Ising model on the stuffed honeycomb lattice, with J₁, J₁′, J₂, J₃′ and h

The infinite stuffed honeycomb lattice consists of the integer points (x, y), of type A where x − y is divisible by 3 and B elsewhere, with metric R² = x² + xy + y². Each site has a spin σ = ±1, and H = Σ J σᵢσⱼ − Σ h σᵢ, counting each pair once, with couplings labelled by symmetry class.

class | R² | example | pairs per site
1 | 1 | (0,0) to (1,0), A–B | 2
1′ | 1 | (1,0) to (0,1), B–B | 1
2 | 3 | (2,0) to (0,1), B–B | 2
3′ | 4 | (−1,0) to (1,0), B–B | 1

Bound the ground-state energy per site, E₀, for (J₁, J₁′, J₂, J₃′, h) = (−6, 3, 4, −3, 9), (3, −2, 2, 1, 2), (4, 3, 4, 2, 1), (−6, 2, 6, 5, 1), (−4, 2, 2, 4, 11) and (10, 7, 6, 2, 41).

With spatial averages M = ⟨σ⟩ and C = ⟨σᵢσⱼ⟩, the energy per site is E = 2J₁C₁ + J₁′C₁′ + 2J₂C₂ + J₃′C₃′ − (1/3)hM_A − (2/3)hM_B. An inequality that holds in every state of a small cluster can be averaged over all the cluster's symmetry images. That makes it a linear constraint on these moments in any configuration, periodic or not. Below, a, b, c, … are the values on a cluster's sites, in order, and brackets give the classes of their pairs. Each step adds a constraint that the last optimum violates, and minimizes E again. The steps were picked from a wider search, with the final certificate known.

For (−6, 3, 4, −3, 9), E = −3M_A − 6M_B − 12C₁ + 3C₁′ + 8C₂ − 3C₃′. Term by term, E ≥ −35 at the moments (M_A, M_B, C₁, C₁′, C₂, C₃′) = (1, 1, 1, −1, −1, 1).
On the pair a (2,0), b (0,1) [types BB; in class 2], L₁ = ⟨(1−a)(1−b)⟩ = 1 − 2M_B + C₂ ≥ 0. It was −2 at the last optimum; now linear programming gives E ≥ −29 at (1, 0, 1, −1, −1, 1).
On (0,0), (1,0) [types AB; in class 1], L₂ = ⟨(1−a)(1+b)⟩ = 1 − M_A + M_B − C₁ ≥ 0. It was −1; now E ≥ −26 at (0, 0, 1, −1, −1, 1).
On the triangle a (−1,0), b (0,0), c (0,1) [types BAB; ab, bc in class 1; ac in 2], ⟨(a−b+c)²⟩ = 3 − 4C₁ + 2C₂ ≥ 1, as the sum is odd, so L₃ = 1 − 2C₁ + C₂ ≥ 0. It was −2; now E ≥ −19 at (1, 1, 1, −1, 1, 1).
On (0,0), (1,0), (0,1) [types ABB; ab, ac in 1; bc in 1′], (b+c−a)² ≥ 1 gives L₄ = 1 − 2C₁ + C₁′ ≥ 0. It was −2; now E ≥ −17 at (1, 0, 0, −1, −1, 1).
On (2,0), (0,1), (1,2) [types BBB; all pairs in class 2], (a+b+c)² ≥ 1 gives L₅ = 1 + 3C₂ ≥ 0. It was −2; now E ≥ −47/3 at (1, 1/3, 1/3, −1/3, −1/3, 1).
On the centred triangle a (1,−1), b (1,0), c (2,0), d (0,1) [types BBBB; ab, bc, bd in 1′; ac, ad, cd in 2], ⟨(a+b+c+d−1)²⟩ = 5 − 8M_B + 6C₁′ + 6C₂ ≥ 1, so L₆ = 2 − 4M_B + 3C₁′ + 3C₂ ≥ 0. It was −4/3; now E ≥ −15 at (1, 1/2, 1/2, 0, 0, 1).
The certificate is E + 15 = 2L₁ + (9/2)L₃ + (3/2)L₄ + (1/2)L₆ + 3(1 − M_A) + 3(1 − C₃′), in which no term is negative. From above, a search of periodic cells suggests σ = −1 only at (0,1), (2,1), with periods (2,2), (−2,4) (12-site 2×2 cell). Per cell 6 of 24, 6 of 12, 12 of 24 and 0 of 12 pairs are antiparallel, which matches the optimum, so E₀ = −15.
Relative to the ordering energy (a uniformly random configuration’s energy minus this one’s), 15, the gap went 133%, 93%, 73%, 27%, 13%, 4.4%, 0, and dropping one constraint reopens it to 8.9% (L₁), 18% (L₃), 13% (L₄) or 4.4% (L₆). As M_B = 1/2 − (3/4)L₁ + (3/8)L₃ − (3/8)L₄ + (1/8)L₆, any configuration within ε of E₀ has 1/2 − (3/8)ε ≤ M_B ≤ 1/2 + (1/4)ε.

For (3, −2, 2, 1, 2), E = −(2/3)M_A − (4/3)M_B + 6C₁ − 2C₁′ + 4C₂ + C₃′. With L₁ to L₆, E ≥ −103/9 at (1, 1/3, −1, 1, −1/3, −1).
On the sites of L₂, L₇ = ⟨(1−a)(1−b)⟩ = 1 − M_A − M_B + C₁ ≥ 0. It was −4/3; now E ≥ −95/9 at (−1/3, 1/3, −1, 1, −1/3, −1).
On (−1,0), (1,0) [types BB; in class 3′], L₈ = ⟨(1−a)(1−b)⟩ = 1 − 2M_B + C₃′ ≥ 0. It was −2/3; now E ≥ −31/3 at (0, 0, −1, 1, −1/3, −1).
On the sites of L₃, (a+b+c)² ≥ 1 gives L₉ = 1 + 2C₁ + C₂ ≥ 0. It was −4/3; now E ≥ −61/9 at (2/3, 0, −1/3, 1, −1/3, −1).
On (1,0), (2,0), (0,1) [types BBB; ab, ac in 1′; bc in 2], (b+c−a)² ≥ 1 gives L₁₀ = 1 − 2C₁′ + C₂ ≥ 0. It was −4/3; now E ≥ −49/9 at (2/3, 0, −1/3, 1/3, −1/3, −1).
On (−1,0), (0,0), (1,0) [types BAB; ab, bc in 1; ac in 3′], (a+b+c)² ≥ 1 gives L₁₁ = 1 + 2C₁ + C₃′ ≥ 0. It was −2/3; now E ≥ −5 at (1/3, 1/3, −1/3, 1/3, −1/3, −1/3).
On the centred triangle a (1,−1), b (−1,0), c (0,0), d (0,1) [types BBAB; ac, bc, cd in 1; ab, ad, bd in 2], ⟨(a+b+c+d−1)²⟩ = 5 − 2M_A − 6M_B + 6C₁ + 6C₂ ≥ 1, so L₁₂ = 2 − M_A − 3M_B + 3C₁ + 3C₂ ≥ 0. It was −4/3; now E ≥ −41/9 at (1, −1/3, −1/3, 1/3, −1/3, −1/3).
On the sites of L₆, ⟨(a−b+c+d+1)²⟩ = 5 + 4M_B − 6C₁′ + 6C₂ ≥ 1, so L₁₃ = 2 + 2M_B − 3C₁′ + 3C₂ ≥ 0. It was −2/3; now E ≥ −31/7 at (5/7, −1/7, −3/7, 3/7, −1/7, −1/7).
The certificate is E + 31/7 = (1/7)L₇ + (8/7)L₉ + (5/7)L₁₀ + L₁₁ + (11/21)L₁₂ + (4/21)L₁₃. Take σ = −1 only where 4x − y ≡ 0, 2, 7, 8, 10, 11, 13, 14, 19 mod 21 (21-site √7×√7 cell). Per cell 30 of 42, 6 of 21, 24 of 42 and 12 of 21 pairs are antiparallel, which matches the optimum, so E₀ = −31/7.
Relative to the ordering energy, 31/7, the gap went 158%, 138%, 133%, 53%, 23%, 13%, 2.9%, 0, and dropping one constraint reopens it to 0.86% (L₇), 26% (L₉), 13% (L₁₀), 20% (L₁₁), 13% (L₁₂) or 2.9% (L₁₃). For general couplings the multipliers are (4J₁ − 2J₁′ − 8J₂ − 4J₃′ + 3h)/14 on L₇, (9J₁ − J₁′ − 4J₂ − 9J₃′ − 2h)/7 on L₉, (6J₁ − 10J₁′ − 12J₂ − 6J₃′ + h)/14 on L₁₀, J₃′ on L₁₁, (6J₁′ + 24J₂ + 12J₃′ + 5h − 12J₁)/42 on L₁₂ and (3J₁′ + 12J₂ + 6J₃′ − 6J₁ − h)/21 on L₁₃. Varying h alone, the proof holds for 4/3 ≤ h ≤ 6. Below 4/3 the structure is beaten by σ = −1 only where 4x − y ≡ 0, 1, 2, 3, 5, 10 mod 12 (12-site cell), with moments (0, 0, −1/3, 1/3, −1/3, −1/3). Above 6 it is beaten by σ = −1 on type A and σ = +1 on type B, with moments (−1, 1, −1, 1, 1, 1).

For (4, 3, 4, 2, 1), E = −(1/3)M_A − (2/3)M_B + 8C₁ + 3C₁′ + 8C₂ + 2C₃′. With L₁ to L₁₃, E ≥ −161/18 at (5/6, −1/2, −1/3, −1, −1/3, −1/3).
On a (1,−1), b (−1,0), c (0,0), d (1,0), e (0,1) [types BBABB; ac, bc, cd, ce in 1; ad, de in 1′; ab, ae, be in 2; bd in 3′], ⟨(a+b+c+d+e)²⟩ = 5 + 8C₁ + 4C₁′ + 6C₂ + 2C₃′ ≥ 1, so L₁₄ = 2 + 4C₁ + 2C₁′ + 3C₂ + C₃′ ≥ 0. It was −8/3; now E ≥ −76/15 at (1, −1/5, −1/5, 1/5, −1/3, −3/5).
On a (0,−1), b (−1,0), c (0,0), d (1,0), e (0,1) [types BBABB; ac, bc, cd, ce in 1; ab, de in 1′; ad, be in 2; ae, bd in 3′], ⟨(a+b+c+d+e)²⟩ = 5 + 8C₁ + 4C₁′ + 4C₂ + 4C₃′ ≥ 1, so L₁₅ = 1 + 2C₁ + C₁′ + C₂ + C₃′ ≥ 0. It was −2/15; now E ≥ −5 at (1, −1/4, −1/4, 1/6, −1/3, −1/3).
The certificate is E + 5 = (1/2)L₅ + (1/3)L₁₂ + (1/6)L₁₃ + (3/2)L₁₄ + (1/2)L₁₅. Take σ = −1 only where 4x − y ≡ 0, 1, 2, 3, 5, 10 mod 12 (12-site cell). Per cell 16 of 24, 4 of 12, 16 of 24 and 8 of 12 pairs are antiparallel, and the moments are (0, 0, −1/3, 1/3, −1/3, −1/3), so E₀ = −5.
Relative to the ordering energy, 5, the gap went 79%, 1.3%, 0, and dropping one constraint reopens it to 10% (L₅), 6.7% (L₁₂), 2.2% (L₁₃), 26% (L₁₄) or 1.3% (L₁₅). The simpler choice of σ = −1 only where x + y ≡ 0 mod 2 (6-site cell) has moments (0, 0, −1/3, −1/3, −1/3, 1), so the certificate's nonzero terms are L₁₃ = 2 and L₁₅ = 2/3, and it lies (1/6)·2 + (1/2)·(2/3) = 2/3 above the lower bound.

For (−6, 2, 6, 5, 1), E = −(1/3)M_A − (2/3)M_B − 12C₁ + 2C₁′ + 12C₂ + 5C₃′. With L₁ to L₁₅, E ≥ −125/9 at (2/3, 0, 1/3, −1/3, −1/3, −1).
On the sites of L₁₅, ⟨(a+b−c+d+e)²⟩ = 5 − 8C₁ + 4C₁′ + 4C₂ + 4C₃′ ≥ 1, so L₁₆ = 1 − 2C₁ + C₁′ + C₂ + C₃′ ≥ 0. It was −4/3; now E ≥ −86/9 at (1, 1/3, 1/3, 1/3, −1/3, −1/3).
On the sites of L₆, ⟨(a−b+c+d−1)²⟩ = 5 − 4M_B − 6C₁′ + 6C₂ ≥ 1, so L₁₇ = 2 − 2M_B − 3C₁′ + 3C₂ ≥ 0. It was −2/3; now E ≥ −83/9 at (2/3, 0, 1/3, 1/3, −1/3, −1/3).
On the sites of L₁₂, ⟨(a+b−c+d+1)²⟩ = 5 − 2M_A + 6M_B − 6C₁ + 6C₂ ≥ 1, so L₁₈ = 2 − M_A + 3M_B − 3C₁ + 3C₂ ≥ 0. It was −2/3; now E ≥ −9 at (0, 0, 1/3, 1/3, −1/3, −1/3).
The certificate is E + 9 = (1/2)L₃ + (11/12)L₅ + (1/4)L₁₀ + 5L₁₆ + (5/6)L₁₇ + (1/3)L₁₈. Take σ = −1 only where y ≡ 0, 1 mod 4 (12-site cell). Per cell 8 of 24, 4 of 12, 16 of 24 and 8 of 12 pairs are antiparallel, which matches the optimum, so E₀ = −9.
Relative to the ordering energy, 9, the gap went 54%, 6.2%, 2.5%, 0, and dropping one constraint reopens it to 3.7% (L₃), 9.3% (L₅), 52% (L₁₆), 6.2% (L₁₇) or 2.5% (L₁₈). Dropping just L₁₀ costs nothing. For general couplings the multipliers are (−2J₁ − 2J₃′ − h)/2 on L₃, (4J₁ + 2J₁′ + 8J₂ − 2J₃′ − 7h)/12 on L₅, (2J₃′ − 2J₁′ − 5h)/4 on L₁₀, J₃′ on L₁₆, 5h/6 on L₁₇ and h/3 on L₁₈. Varying J₃′ alone, the proof holds for 9/2 ≤ J₃′ ≤ 11/2. Above 11/2 the structure is beaten by σ = −1 only where x − y ≡ 1, 2 mod 6 (6-site cell), with moments (1, 0, 0, 1/3, −1/3, −1).

For (−4, 2, 2, 4, 11), E = −(11/3)M_A − (22/3)M_B − 8C₁ + 2C₁′ + 4C₂ + 4C₃′. With L₁ to L₁₈, E ≥ −34/3 at (1, 1/2, 1/2, 0, 0, 0).
On the regular hexagon a (1,0), b (2,0), c (0,1), d (2,1), e (0,2), f (1,2) [types BBBBBB; ab, ac, bd, ce, df, ef in 1′; ad, ae, bc, bf, cf, de in 2; af, be, cd in 3′], ⟨(a+b+c+d+e+f−3)²⟩ = 15 − 36M_B + 12C₁′ + 12C₂ + 6C₃′ ≥ 1, so L₁₉ = 7 − 18M_B + 6C₁′ + 6C₂ + 3C₃′ ≥ 0. It was −2; now E ≥ −775/72 at (23/24, 3/8, 5/12, 1/4, −1/6, −1/4).
On the sites of L₁₁, (a−b+c)² ≥ 1 gives L₂₀ = 1 − 2C₁ + C₃′ ≥ 0. It was −1/12; now E ≥ −32/3 at (1, 1/2, 1/2, 1/3, 0, 0).
The certificate is E + 32/3 = (1/2)L₂ + L₃ + (1/6)L₁₇ + (5/12)L₁₉ + (11/4)L₂₀ + (19/6)(1 − M_A). Take σ = −1 only at (0,1), (1,3), with periods (2,2), (−2,4) (12-site 2×2 cell). Per cell 6 of 24, 4 of 12, 12 of 24 and 6 of 12 pairs are antiparallel, which matches the optimum, so E₀ = −32/3.
Relative to the ordering energy, 32/3, the gap went 6.3%, 0.91%, 0, and dropping one constraint reopens it to 0.18% (L₂), 1.0% (L₁₇), 6.3% (L₁₉) or 0.91% (L₂₀). Dropping just L₃ costs nothing. The simpler choice of σ = −1 only at (0,1), with periods (3,0), (0,3) (9-site √3×√3 cell) has moments (1, 2/3, 2/3, 1/3, 1/3, 1/3), so the certificate's nonzero term is L₁₇ = 2/3, and it lies (1/6)·(2/3) = 1/9 above the lower bound.

For (10, 7, 6, 2, 41), E = −(41/3)M_A − (82/3)M_B + 20C₁ + 7C₁′ + 12C₂ + 2C₃′. With L₁ to L₂₀, E ≥ −194/9 at (−1/5, 7/15, −11/15, −23/45, 7/15, 5/9).
On the rhombus a (0,0), b (1,0), c (−1,1), d (0,1) [types ABBB; ab, ac, ad in 1; bd, cd in 1′; bc in 2], ⟨(a+b+c+d−1)²⟩ = 5 − 2M_A − 6M_B + 6C₁ + 4C₁′ + 2C₂ ≥ 1, so L₂₁ = 2 − M_A − 3M_B + 3C₁ + 2C₁′ + C₂ ≥ 0. It was −88/45; now E ≥ −445/21 at (6/7, 1/7, 0, −5/21, −5/21, −11/21).
On the centred hexagon a (1,0), b (2,0), c (0,1), d (1,1), e (2,1), f (0,2), g (1,2) [types BBBABBB; ad, bd, cd, de, df, dg in 1; ab, ac, be, cf, eg, fg in 1′; ae, af, bc, bg, cg, ef in 2; ag, bf, ce in 3′], ⟨(a+b+c+d+e+f+g−2)²⟩ = 11 − 4M_A − 24M_B + 12C₁ + 12C₁′ + 12C₂ + 6C₃′ ≥ 1, so L₂₂ = 5 − 2M_A − 12M_B + 6C₁ + 6C₁′ + 6C₂ + 3C₃′ ≥ 0. It was −20/7; now E ≥ −58/3 at (1, 0, 0, −1/3, −1/3, 1/3).
The certificate is E + 58/3 = (5/6)L₆ + 10L₇ + (7/4)L₁₂ + (1/4)L₂₁ + (2/3)L₂₂ + (1/3)(1 − M_A). Take σ = −1 only where 4x − y ≡ 1, 2, 4, 11 mod 12 (12-site cell). Per cell 12 of 24, 8 of 12, 16 of 24 and 4 of 12 pairs are antiparallel, which matches the optimum, so E₀ = −58/3.
Relative to the ordering energy, 58/3, the gap went 11%, 9.6%, 0, and dropping one constraint reopens it to 5.7% (L₆), 38% (L₇), 7.3% (L₁₂), 0.69% (L₂₁) or 9.6% (L₂₂). As C₂ = −1/3 − L₇ + (1/3)L₁₂ + (2/3)(1 − M_A), any configuration within ε of E₀ has −1/3 − (1/10)ε ≤ C₂ ≤ −1/3 + 2ε.

The searches whose results were kept took 0.3 s.